NH₃⁹⁺ as an irregular planar cluster: a lower bound from the local energy of a combination of Slater functions

An electron moves around these fixed nuclei, with positions (x, y, z) in bohr:
  1: charge 7 at (0, 0, 0)
  2: charge 1 at (0.42, 0.04, 0)
  3: charge 1 at (0.53, 0.35, 0)
  4: charge 1 at (0, 0.46, 0)
E is the ground-state energy. In atomic units, without the constant repulsion between the nuclei, H = −∇²/2 + V, where V is the sum over the nuclei of −(charge)/(distance from the nucleus). Write Δ for ∇².
A variational calculation with many Gaussians gives E ≈ −30.668 (computed). The task is to prove a lower bound without a basis set.

Terms that are alike share a coefficient, and are written as sums:
  Σ is over all the nuclei
  Σ_A is over nucleus 1
  Σ_B is over nucleus 2
  Σ_C is over nucleus 3
  Σ_D is over nucleus 4
  Σ_K is over the pair (2, 3), 0.33 apart
  Σ_L is over the pair (1, 2), 0.42 apart
  Σ_M is over the pair (1, 4), 0.46 apart
  Σ_N is over the pair (3, 4), 0.54 apart
  Σ_O is over the pair (2, 4), 0.59 apart
Inside a sum, a is the electron's distance from the first nucleus and b from the second. So |∇a| = 1 and Δa = 2/a, and c = ∇a·∇b is the cosine of the angle between the directions to the two nuclei. Also r² = x² + y² + z².

For a positive function P, which may have cusps but no kink across a surface, the local energy of φ = P is
  W = Hφ/φ = V − ΔP/(2P).
For any state ψ, integration by parts gives ⟨ψ|H − W|ψ⟩ = ∫|∇ψ − ψ∇φ/φ|²/2 ≥ 0, so E ≥ inf W (Barta's inequality). If P is a linear combination of fixed functions, W ≥ a given bound is one linear constraint on the coefficients for each point, so the best bound comes from linear programs, and needs no integrals. Only a few constraints are active. Adding a multiple of f to P changes W at the rate ((V − W)f − Δf/2)/P. The sum of these rates, weighted by the active constraints' Lagrange multipliers, is the rate at which the best bound starts to change, so it gives the coefficient's sign. The exception is an f that outgrows P far away, as a negative coefficient would then make P negative. Limits are for ε → 0⁺. Where W diverges, the constraint is that its leading coefficient is not negative, and the rates are those of that coefficient. The rates use the printed coefficients. Multipliers and optimized values are only computed. The multipliers add up to 1, apart from those where W diverges, and negligible ones are left out. “Proved” means that P > 0 and W ≥ the bound were verified for all configurations by interval arithmetic on boxes, with 1/r as a coordinate far away, and with each pole bounded through its coefficient. Proved bounds are rounded down, and the gaps and their percentages come from the bounds and E as printed.

Far away, W tends to −k²/2 if P falls off as exp(−kr), so the bound can only approach E if k ≤ √(−2E) ≈ 7.83. Start with equal orbitals on all the nuclei, P = Σ(exp(−7.4a)). At a nucleus, W has a pole with coefficient 7.4/P minus the charge. For one nucleus of each kind:
  nucleus 1: P ≈ 1.086, coefficient −0.186
  nucleus 2: P ≈ 1.144, coefficient 5.469
  nucleus 3: P ≈ 1.115, coefficient 5.637
  nucleus 4: P ≈ 1.064, coefficient 5.955
A negative pole leaves W unbounded below, so this gives no bound.

Each new term comes from a scan of simple ones, with exponents and constants sized from the variational calculation. Every candidate in turn is added, with all the coefficients roughly optimized, and is set aside if that fails or makes them very large. One of the rest is picked by how close its bound comes to the computed E, with a penalty for a long formula. The other candidates shown are sampled afterwards, favouring those that gain, but leaving out any that beat it or nearly tie. Pairs of the candidates shown are tried too, though some may be skipped. A pair is kept only if it looks clearly better than those tried that include the term picked and have no tiny coefficient. The search also tries dropping a term that it added earlier. These tries are reported only when they are adopted.

Round 1. About 180 candidates are tried for a term βf, including these:
  f = Σ_B(a exp(−7.4a)), Δf = Σ_B((2/a − 29.6 + 54.76a) exp(−7.4a)). It outgrows P far away, so β ≥ 0.
  f = Σ_A(exp(−10a)), Δf = Σ_A((100 − 20/a) exp(−10a)).
  f = Σ_L(exp(−7.4a)/(0.2 + b)), Δf = Σ_L((−14.8/(a(0.2 + b)) + 54.76/(0.2 + b) − 2/(b(0.2 + b)²) + 14.8c/(0.2 + b)² + 2/(0.2 + b)³) exp(−7.4a)).
  f = x² exp(−10√(0.03 + r²)), Δf = (2 + 100r²x²/(0.03 + r²) + 10r²x²/((0.03 + r²)√(0.03 + r²)) − 70x²/√(0.03 + r²)) exp(−10√(0.03 + r²)).
  f = Σ_K(exp(−3.7a − 3.7b)), Δf = Σ_K((−7.4/a − 7.4/b + 27.38(1 + c)) exp(−3.7a − 3.7b)).
With all the coefficients optimized again:
  f | best β | bound
  Σ_B(a exp(−7.4a)) | no bound
  Σ_A(exp(−10a)) | 1.0 | −42
  Σ_L(exp(−7.4a)/(0.2 + b)) | 1.5 | −38
  x² exp(−10√(0.03 + r²)) | no bound
  Σ_K(exp(−3.7a − 3.7b)) | −1.5 | −76
Keep Σ_L(exp(−7.4a)/(0.2 + b)), so that P = Σ(exp(−7.4a)) + β Σ_L(exp(−7.4a)/(0.2 + b)).
With β = 2, E ≥ −38.2 is proved, which leaves a gap of 7.5 to the computed E.
At the optimum, the active constraint is:
  (1) (−0.09, 0.16, 0), 0.18 from nucleus 1: multiplier 1

Round 2. About 180 candidates are tried for a term γf, including these:
  f = z² exp(−7.4√(0.03 + r²))/(0.03 + r²), Δf = (2/(0.03 + r²) − 51.8z²/((0.03 + r²)√(0.03 + r²)) − 14z²/(0.03 + r²)² + 54.76r²z²/(0.03 + r²)² + 37r²z²/((0.03 + r²)²√(0.03 + r²)) + 8r²z²/(0.03 + r²)³) exp(−7.4√(0.03 + r²)).
  f = Σ_O(exp(−3.7a − 3.7b)/(a + b)), Δf = Σ_O((−7.4/(a(a + b)) − 7.4/(b(a + b)) + 27.38(1 + c)/(a + b) − 2/(a(a + b)²) − 2/(b(a + b)²) + 14.8(1 + c)/(a + b)² + 4(1 + c)/(a + b)³) exp(−3.7a − 3.7b)).
  f = Σ_K((a² − b²) exp(−10a)), Δf = Σ_K((−60a + 20b²/a + 100a² − 100b² + 40bc) exp(−10a)).
  f = Σ_M(exp(−7.4a)/(0.5 + b)), Δf = Σ_M((−14.8/(a(0.5 + b)) + 54.76/(0.5 + b) − 2/(b(0.5 + b)²) + 14.8c/(0.5 + b)² + 2/(0.5 + b)³) exp(−7.4a)).
  f = Σ_M(exp(−7.4a − 3.7b)), Δf = Σ_M((−14.8/a − 7.4/b + 13.69(5 + 4c)) exp(−7.4a − 3.7b)).
With all the coefficients optimized again:
  f | rate at (1) | best γ | bound
  z² exp(−7.4√(0.03 + r²))/(0.03 + r²) | −2.2 | −0.16 | −37.7
  Σ_O(exp(−3.7a − 3.7b)/(a + b)) | −0.43 | −0.24 | −38.0
  Σ_K((a² − b²) exp(−10a)) | 0.023 | 4.5 | −38.0
  Σ_M(exp(−7.4a)/(0.5 + b)) | 4.3 | 2.4 | −35.2
  Σ_M(exp(−7.4a − 3.7b)) | 2.2 | 0.84 | −36.3
Keep Σ_M(exp(−7.4a)/(0.5 + b)), so that P = Σ(exp(−7.4a)) + β Σ_L(exp(−7.4a)/(0.2 + b)) + γ Σ_M(exp(−7.4a)/(0.5 + b)).
With γ = 2 and β = 0.5, E ≥ −35.2 is proved, which leaves a gap of 4.5.
At the optimum, the active constraint is:
  (1) (0.16, 0.08, 0.29), 0.34 from nucleus 1: multiplier 1

Round 3. About 180 candidates are tried for a term δf, including these:
  f = x² exp(−10√(0.1 + r²)), Δf = (2 + 100r²x²/(0.1 + r²) + 10r²x²/((0.1 + r²)√(0.1 + r²)) − 70x²/√(0.1 + r²)) exp(−10√(0.1 + r²)).
  f = Σ_N((a − b)² exp(−3.7a − 3.7b)), Δf = Σ_N((4(a − b)/a − 7.4(a − b)²/a − 4(a − b)/b − 7.4(a − b)²/b + 4(1 − c) + 27.38(1 + c)(a − b)²) exp(−3.7a − 3.7b)).
  f = exp(−7.4√(0.03 + r²)), Δf = (54.76r²/(0.03 + r²) + 7.4r²/((0.03 + r²)√(0.03 + r²)) − 22.2/√(0.03 + r²)) exp(−7.4√(0.03 + r²)).
  f = Σ_O((a² − b²) exp(−10a)), Δf = Σ_O((−60a + 20b²/a + 100a² − 100b² + 40bc) exp(−10a)).
  f = Σ_N(ab exp(−5a − 5b)), Δf = Σ_N((2a/b + 2b/a − 10a(2 + c) − 10b(2 + c) + 2c + 50ab(1 + c)) exp(−5a − 5b)).
With all the coefficients optimized again:
  f | rate at (1) | best δ | bound
  x² exp(−10√(0.1 + r²)) | 0.0072 | no gain (meaning under about 1% of what is left to gain)
  Σ_N((a − b)² exp(−3.7a − 3.7b)) | −0.054 | −21 | −34.6
  exp(−7.4√(0.03 + r²)) | 1.1 | 0.68 | −34.7
  Σ_O((a² − b²) exp(−10a)) | 0.40 | 1.7 | −34.7
  Σ_N(ab exp(−5a − 5b)) | 0.035 | 15 | −35.0
Keep Σ_N((a − b)² exp(−3.7a − 3.7b)), so that P = Σ(exp(−7.4a)) + β Σ_L(exp(−7.4a)/(0.2 + b)) + γ Σ_M(exp(−7.4a)/(0.5 + b)) + δ Σ_N((a − b)² exp(−3.7a − 3.7b)).
With δ = −20, γ = 0.6 and β = 0.4, E ≥ −34.6 is proved, which leaves a gap of 3.9.
At the optimum, the active constraints are:
  (1) (0.07, −0.04, 0.25), 0.26 from nucleus 1: multiplier 0.95
  (2) (−0.11, 0.34, 0.21), 0.27 from nucleus 4: multiplier 0.05

Round 4. So far k = 7.4. Try other values in P = Σ(exp(−ka)) + β Σ_L(exp(−ka)/(0.2 + b)) + γ Σ_M(exp(−ka)/(0.5 + b)) + δ Σ_N((a − b)² exp(−0.5ka − 0.5kb)), optimizing the coefficients for each:
  k = 5.6: no bound
  k = 6.2: no bound
  k = 6.8: no bound
  k = 7.3: −34.4
  k = 7.4: −34.6
  k = 7.8: −36.2
Keep k = 7.3, so that P = Σ(exp(−7.3a)) + β Σ_L(exp(−7.3a)/(0.2 + b)) + γ Σ_M(exp(−7.3a)/(0.5 + b)) + δ Σ_N((a − b)² exp(−3.65a − 3.65b)).
With δ = −20, γ = 0.7 and β = 0.4, E ≥ −34.5 is proved, which leaves a gap of 3.8.

Round 5. About 170 candidates are tried for a term ηf, including these:
  f = Σ_O(exp(−7.3a)/(0.5 + b)), Δf = Σ_O((−14.6/(a(0.5 + b)) + 53.29/(0.5 + b) − 2/(b(0.5 + b)²) + 14.6c/(0.5 + b)² + 2/(0.5 + b)³) exp(−7.3a)).
  f = Σ_N((a + b) exp(−3.65a − 3.65b)), Δf = Σ_N((2/a − 7.3(a + b)/a + 2/b − 7.3(a + b)/b − 14.6(1 + c) + 26.645(1 + c)(a + b)) exp(−3.65a − 3.65b)). It outgrows P far away, so η ≥ 0.
  f = Σ_L(exp(−7.3b)/(0.2 + a)), Δf = Σ_L((−14.6/(b(0.2 + a)) + 53.29/(0.2 + a) − 2/(a(0.2 + a)²) + 14.6c/(0.2 + a)² + 2/(0.2 + a)³) exp(−7.3b)).
  f = Σ_B(exp(−7.3a)), Δf = Σ_B((53.29 − 14.6/a) exp(−7.3a)).
  f = Σ_M(exp(−1.46a − 5.84b)), Δf = Σ_M((−2.92/a − 11.68/b + 2.1316(17 + 8c)) exp(−1.46a − 5.84b)).
  f = Σ_K((b − a) exp(−7.3b)), Δf = Σ_K((−2/a + 2/b − 14.6(b − a)/b + 14.6(c − 1) + 53.29(b − a)) exp(−7.3b)).
With all the coefficients optimized again:
  f | best η | bound
  Σ_O(exp(−7.3a)/(0.5 + b)) | −0.83 | −33.3
  Σ_N((a + b) exp(−3.65a − 3.65b)) | no gain
  Σ_L(exp(−7.3b)/(0.2 + a)) | −0.39 | −33.4
  Σ_B(exp(−7.3a)) | −0.94 | −33.2
  Σ_M(exp(−1.46a − 5.84b)) | −0.21 | −34.3
  Σ_K((b − a) exp(−7.3b)) | −0.97 | −34.4
Keep Σ_B(exp(−7.3a)), so that P = Σ(exp(−7.3a)) + β Σ_L(exp(−7.3a)/(0.2 + b)) + γ Σ_M(exp(−7.3a)/(0.5 + b)) + δ Σ_N((a − b)² exp(−3.65a − 3.65b)) + η Σ_B(exp(−7.3a)).
With η = −0.94, δ = −19, γ = 0.4 and β = 0.17, E ≥ −33.3 is proved, which leaves a gap of 2.6.
At the optimum, the active constraints are:
  (1) (0.227, −0.094, 0.21), 0.32 from nuclei 1 and 2: multiplier 0.85
  (2) (0.12, 0.01, 0.22), 0.25 from nucleus 1: multiplier 0.15

Round 6. About 170 candidates are tried for a term ζf, including these:
  f = Σ_L(exp(−5.84a − 1.46b)), Δf = Σ_L((−11.68/a − 2.92/b + 2.1316(17 + 8c)) exp(−5.84a − 1.46b)).
  f = Σ_M((a + b)² exp(−3.65a − 3.65b)), Δf = Σ_M((4(a + b)/a − 7.3(a + b)²/a + 4(a + b)/b − 7.3(a + b)²/b + 4(1 + c) − 29.2(1 + c)(a + b) + 26.645(1 + c)(a + b)²) exp(−3.65a − 3.65b)). It outgrows P far away, so ζ ≥ 0.
  f = Σ_C(a³ exp(−7.3a)), Δf = Σ_C((12a − 58.4a² + 53.29a³) exp(−7.3a)). It outgrows P far away, so ζ ≥ 0.
  f = Σ_L(exp(−10a − 10b)), Δf = Σ_L((−20/a − 20/b + 200 + 200c) exp(−10a − 10b)).
  f = Σ_K(exp(−3.65a − 7.3b)), Δf = Σ_K((−7.3/a − 14.6/b + 13.3225(5 + 4c)) exp(−3.65a − 7.3b)).
Two more from the sample are left out, because their weighted sums of rates are unreliable.
With all the coefficients optimized again:
  f | rates at (1), (2) | weighted sum | best ζ | bound
  Σ_L(exp(−5.84a − 1.46b)) | 4.3, 3.0 | 4.1 | 0.23 | −32.68
  Σ_M((a + b)² exp(−3.65a − 3.65b)) | 1.8, 0.97 | 1.7 | 0.30 | −32.90
  Σ_C(a³ exp(−7.3a)) | 0.17, 0.045 | 0.15 | 2.1 | −33.05
  Σ_L(exp(−10a − 10b)) | −0.40, −0.30 | −0.39 | −0.93 | −33.00
  Σ_K(exp(−3.65a − 7.3b)) | −0.69, −0.42 | −0.65 | −0.062 | −33.16
Keep Σ_L(exp(−5.84a − 1.46b)), so that P = Σ(exp(−7.3a)) + β Σ_L(exp(−7.3a)/(0.2 + b)) + γ Σ_M(exp(−7.3a)/(0.5 + b)) + δ Σ_N((a − b)² exp(−3.65a − 3.65b)) + η Σ_B(exp(−7.3a)) + ζ Σ_L(exp(−5.84a − 1.46b)).
With ζ = 0.23, η = −0.97, δ = −19, γ = 0.46 and β = 0.06, E ≥ −32.7 is proved, which leaves a gap of 2.0.

Round 7. About 170 candidates are tried for a term κf, including these:
  f = Σ_N(a exp(−7.3b)), Δf = Σ_N((2/a − 14.6a/b + 53.29a − 14.6c) exp(−7.3b)). It outgrows P far away, so κ ≥ 0.
  f = Σ_L((a − b) exp(−7.3a)), Δf = Σ_L((2/a − 14.6(a − b)/a − 2/b + 14.6(c − 1) + 53.29(a − b)) exp(−7.3a)).
  f = Σ_N((a² − b²) exp(−10a)), Δf = Σ_N((−60a + 20b²/a + 100a² − 100b² + 40bc) exp(−10a)).
  f = Σ_N(exp(−3.65a − 7.3b)), Δf = Σ_N((−7.3/a − 14.6/b + 13.3225(5 + 4c)) exp(−3.65a − 7.3b)).
  f = x² exp(−7.3√(0.03 + r²))/(0.03 + r²), Δf = (2/(0.03 + r²) − 51.1x²/((0.03 + r²)√(0.03 + r²)) − 14x²/(0.03 + r²)² + 53.29r²x²/(0.03 + r²)² + 36.5r²x²/((0.03 + r²)²√(0.03 + r²)) + 8r²x²/(0.03 + r²)³) exp(−7.3√(0.03 + r²)).
With all the coefficients optimized again:
  f | best κ | bound
  Σ_N(a exp(−7.3b)) | no gain
  Σ_L((a − b) exp(−7.3a)) | −11 | −31.85
  Σ_N((a² − b²) exp(−10a)) | no gain
  Σ_N(exp(−3.65a − 7.3b)) | −0.69 | −32.52
  x² exp(−7.3√(0.03 + r²))/(0.03 + r²) | −0.029 | −32.64
Keep Σ_L((a − b) exp(−7.3a)), so that P = Σ(exp(−7.3a)) + β Σ_L(exp(−7.3a)/(0.2 + b)) + γ Σ_M(exp(−7.3a)/(0.5 + b)) + δ Σ_N((a − b)² exp(−3.65a − 3.65b)) + η Σ_B(exp(−7.3a)) + ζ Σ_L(exp(−5.84a − 1.46b)) + κ Σ_L((a − b) exp(−7.3a)).
With κ = −10, ζ = 16, η = −0.99, δ = −7, γ = 3 and β = 0.004, E ≥ −31.87 is proved, which leaves a gap of 1.2.
At the optimum, the active constraints are:
  (1) (0, 0.26, 0.22), 0.30 from nucleus 4: multiplier 0.555
  (2) (0.03, −0.08, 0), 0.085 from nucleus 1: multiplier 0.44
  (3) (0.49, 0.06, 0), 0.073 from nucleus 2: multiplier 0.005

Round 8. The term Σ_L(exp(−7.3a)/(0.2 + b)) now adds little, as the others alone can reach −31.86.
Drop it, so that P = Σ(exp(−7.3a)) + γ Σ_M(exp(−7.3a)/(0.5 + b)) + δ Σ_N((a − b)² exp(−3.65a − 3.65b)) + η Σ_B(exp(−7.3a)) + ζ Σ_L(exp(−5.84a − 1.46b)) + κ Σ_L((a − b) exp(−7.3a)).
With κ = −10, ζ = 16, η = −0.9, δ = −7 and γ = 3, E ≥ −31.9 is proved, which leaves a gap of 1.2.

Round 9. About 170 candidates are tried for a term βf, including these:
  f = Σ_O((a + b) exp(−3.65a − 3.65b)), Δf = Σ_O((2/a − 7.3(a + b)/a + 2/b − 7.3(a + b)/b − 14.6(1 + c) + 26.645(1 + c)(a + b)) exp(−3.65a − 3.65b)). It outgrows P far away, so β ≥ 0.
  f = Σ_D(a² exp(−10a)), Δf = Σ_D((6 − 60a + 100a²) exp(−10a)).
  f = Σ_M(exp(−1.46a − 5.84b)).
  f = Σ_N(exp(−5.84a − 1.46b)), Δf = Σ_N((−11.68/a − 2.92/b + 2.1316(17 + 8c)) exp(−5.84a − 1.46b)).
With all the coefficients optimized again:
  f | best β | bound
  Σ_O((a + b) exp(−3.65a − 3.65b)) | 3.9 | −31.77
  Σ_D(a² exp(−10a)) | 34 | −31.67
  Σ_M(exp(−1.46a − 5.84b)) | 2.2 | −31.71
  Σ_N(exp(−5.84a − 1.46b)) | −0.67 | −31.83
Keep Σ_D(a² exp(−10a)), so that P = Σ(exp(−7.3a)) + γ Σ_M(exp(−7.3a)/(0.5 + b)) + δ Σ_N((a − b)² exp(−3.65a − 3.65b)) + η Σ_B(exp(−7.3a)) + ζ Σ_L(exp(−5.84a − 1.46b)) + κ Σ_L((a − b) exp(−7.3a)) + β Σ_D(a² exp(−10a)).
With β = 30, κ = −30, ζ = 46, η = −1, δ = −3 and γ = 5.3, E ≥ −31.69 is proved, which leaves a gap of 1.0.

In all, P = Σ(exp(−7.3a)) + 5.3 Σ_M(exp(−7.3a)/(0.5 + b)) − 3 Σ_N((a − b)² exp(−3.65a − 3.65b)) − Σ_B(exp(−7.3a)) + 46 Σ_L(exp(−5.84a − 1.46b)) − 30 Σ_L((a − b) exp(−7.3a)) + 30 Σ_D(a² exp(−10a))
gives E ≥ −31.69. The gap is 3.3% of the binding energy, −E.